Casimir bounds for spins 1/2 on a polyhedron of 6 quadrilaterals, 2 pentagons and 2 hexagons

All 15 sites have spin s = 1/2. H = Σ J Sᵢ·Sⱼ over 23 bonds:
J = 3 on 1–2, 2–3, 2–7, 4–5, 5–6, 5–11, 5–15, 10–13, 12–13, 13–14
J = 1 on 1–4, 1–6, 3–4, 3–9, 6–7, 7–8, 8–9, 8–14, 9–10, 10–11, 11–12, 12–15, 14–15
Bound E₀, the lowest of its 32,768 energies, by splitting H into solvable pieces.

Bounds are rounded outwards (lower ones down, upper ones up). Gaps, the slack and its shares come from the printed numbers.

If H is a sum of pieces, E₀ is at least the sum of their lowest eigenvalues. S(A) sums the spins on the sites A, so S(A)² = Σ s(s+1) + 2Σ Sᵢ·Sⱼ. Two such spins of sizes a and b, coupled to c (written a ⊗ b → c), have S(A)·S(B) = [c(c+1) − a(a+1) − b(b+1)]/2. Images are under the 4 symmetries generated by (3 7)(4 6)(8 9)(10 14)(11 15) and (1 12)(2 13)(3 10)(4 11)(6 15)(7 14).

Minimizing each bond, E₀ ≥ −10×3×(1/2)×(1/2 + 1) − 13×(1/2)×(1/2 + 1) = −32.25. That would need S₅·S(4,6,11,15) = −4×0.75 = −3, below its minimum −1.5.

A star is a site with some of its neighbours. A linear program shares the couplings among stars:
  2.5 S₅·S(4,6,11,15) ≥ −2.5×(1/2)×(2 + 1) = −3.75
  0.5 S₁·S(2,4,6) ≥ −0.5×(1/2)×(3/2 + 1) = −0.625; likewise S₁₂·S(11,13,15)
  2.5 S₂·S(1,3,7) ≥ −2.5×(1/2)×(3/2 + 1) = −3.125; likewise S₁₃·S(10,12,14)
  0.5 S₃·S(2,4,9) ≥ −0.5×(1/2)×(3/2 + 1) = −0.625; likewise S₇·S(2,6,8), S₁₀·S(9,11,13) and S₁₄·S(8,13,15)
  0.5 S₄·S(1,3,5) ≥ −0.5×(1/2)×(3/2 + 1) = −0.625; likewise S₆·S(1,5,7), S₁₁·S(5,10,12) and S₁₅·S(5,12,14)
  0.5 S₈·S(7,9,14) ≥ −0.5×(1/2)×(3/2 + 1) = −0.625; likewise S₉·S(3,8,10)
Pairs in several pieces get their full J: 2.5 + 0.5 = 3 on 1–2, 2–3, 4–5; 2×0.5 = 1 on 1–4, 3–4, 3–9, 8–9 (and pairs equivalent by symmetry). So E₀ ≥ −3.75 − 2×0.625 − 2×3.125 − 4×0.625 − 4×0.625 − 2×0.625 = −17.5. Bicliques such as S(1,3)·S(2,4) gain nothing.

Any state's mean energy bounds E₀ from above. A collinear state with 2, 4, 6, 8, 9, 11, 13, 15 down frustrates 8–9 and gives −10×0.75 − 12×0.25 + 0.25 = −10.25. In a coupled state Sᵢ acts as gᵢS(A) (projection theorem), with g = 1 at first. Joining A to B adds the energy K times the product S(A)·S(B), where K = Σ J gᵢgⱼ over the bonds between them:
  Align S(1,3,7) to 3/2: g = 1/3.
  Align S(4,6,11,15) to 2: g = 1/4.
  Align S(8,9) to 1: g = 1/2, inner bonds 1×0.25 = 0.25.
  Align S(10,12,14) to 3/2: g = 1/3.
  S(10,12,14) with S₁₃, 3/2 ⊗ 1/2 → 1: product (2 − 3.75 − 0.75)/2 = −1.25, K = 3×3×(1/3) = 3, energy −3.75; g scales by (3.75 − 1.25)/2 = 5/4 and −1/4.
  S(1,3,7) with S₂, 3/2 ⊗ 1/2 → 1: product (2 − 3.75 − 0.75)/2 = −1.25, K = 3×3×(1/3) = 3, energy −3.75; g scales by (3.75 − 1.25)/2 = 5/4 and −1/4.
  S(1,2,3,7) with S(10,12,13,14), 1 ⊗ 1 → 2: product (6 − 2 − 2)/2 = 1, K = 0, energy 0; g scales by 1/2 and 1/2.
  S(4,6,11,15) with S₅, 2 ⊗ 1/2 → 3/2: product (3.75 − 6 − 0.75)/2 = −1.5, K = 4×3×(1/4) = 3, energy −4.5; g scales by (6 − 1.5)/3.75 = 6/5 and −1/5.
  S(4,5,6,11,15) with S(8,9), 3/2 ⊗ 1 → 5/2: product (8.75 − 3.75 − 2)/2 = 1.5, K = 0, energy 0; g scales by (3.75 + 1.5)/8.75 = 3/5 and 2/5.
  S(1,2,3,7,10,12,13,14) with S(4,5,6,8,9,11,15), 2 ⊗ 5/2 → 1/2: product (0.75 − 6 − 8.75)/2 = −7, K = 8×1×(9/50)×(5/24) + 4×1×(1/5)×(5/24) = 7/15, energy −49/15.
So E₀ ≤ 0.25 − 2×3.75 − 4.5 − 49/15 = −901/60, with S = 1/2.

method | certified E₀ | relative gap to −15.747
23 bonds | ≥ −32.250 | 105%
+ 67 stars | ≥ −17.500 | 11%
+ 6 bicliques | ≥ −17.500 | 11%
+ mixtures of S(A)², S(B)², S(A)·S(B) on pairs, ≤ 6 connected sites, stars or bicliques (0.2 s) | ≥ −17.400 | 10%
SDP, ⟨O†O⟩ ≥ 0 for O linear in the spins (34 moments, <0.1 s) | ≥ −30.808 | 95.6%
SDP, O quadratic (1113 moments, 1 s) | ≥ −16.050 | 1.9%
collinear | ≤ −10.250 | 35%
coupled | ≤ −15.016 | 4.6%
matrix-product state (66 multiplets kept, S = 1/2, 0.6 s) | ≤ −15.747 | 0

Uncertified ⟨Sᵢ·Sⱼ⟩, averaged over images, in the matrix-product state (coupled state in brackets): −0.423 (−0.417) on 1–2, −0.356 (−0.263) on 1–4, −0.392 (−0.417) on 2–3, −0.340 (−0.263) on 3–4, −0.388 (−0.292) on 3–9, −0.362 (−0.375) on 4–5, 0.178 (0.250) on 8–9. The last split's slack, −15.747 + 17.5 = 1.753, divides among its pieces by how far their means in that state (from unrounded correlations) exceed their minima:
piece | mean | minimum | share with images
0.5 S₈·S(7,9,14) | −0.30 | −0.625 | 37%
0.5 S₄·S(1,3,5) | −0.529 | −0.625 | 22%
0.5 S₃·S(2,4,9) | −0.560 | −0.625 | 15%
2.5 S₂·S(1,3,7) | −3.02 | −3.125 | 12%
2.5 S₅·S(4,6,11,15) | −3.62 | −3.75 | 7%
0.5 S₁·S(2,4,6) | −0.568 | −0.625 | 7%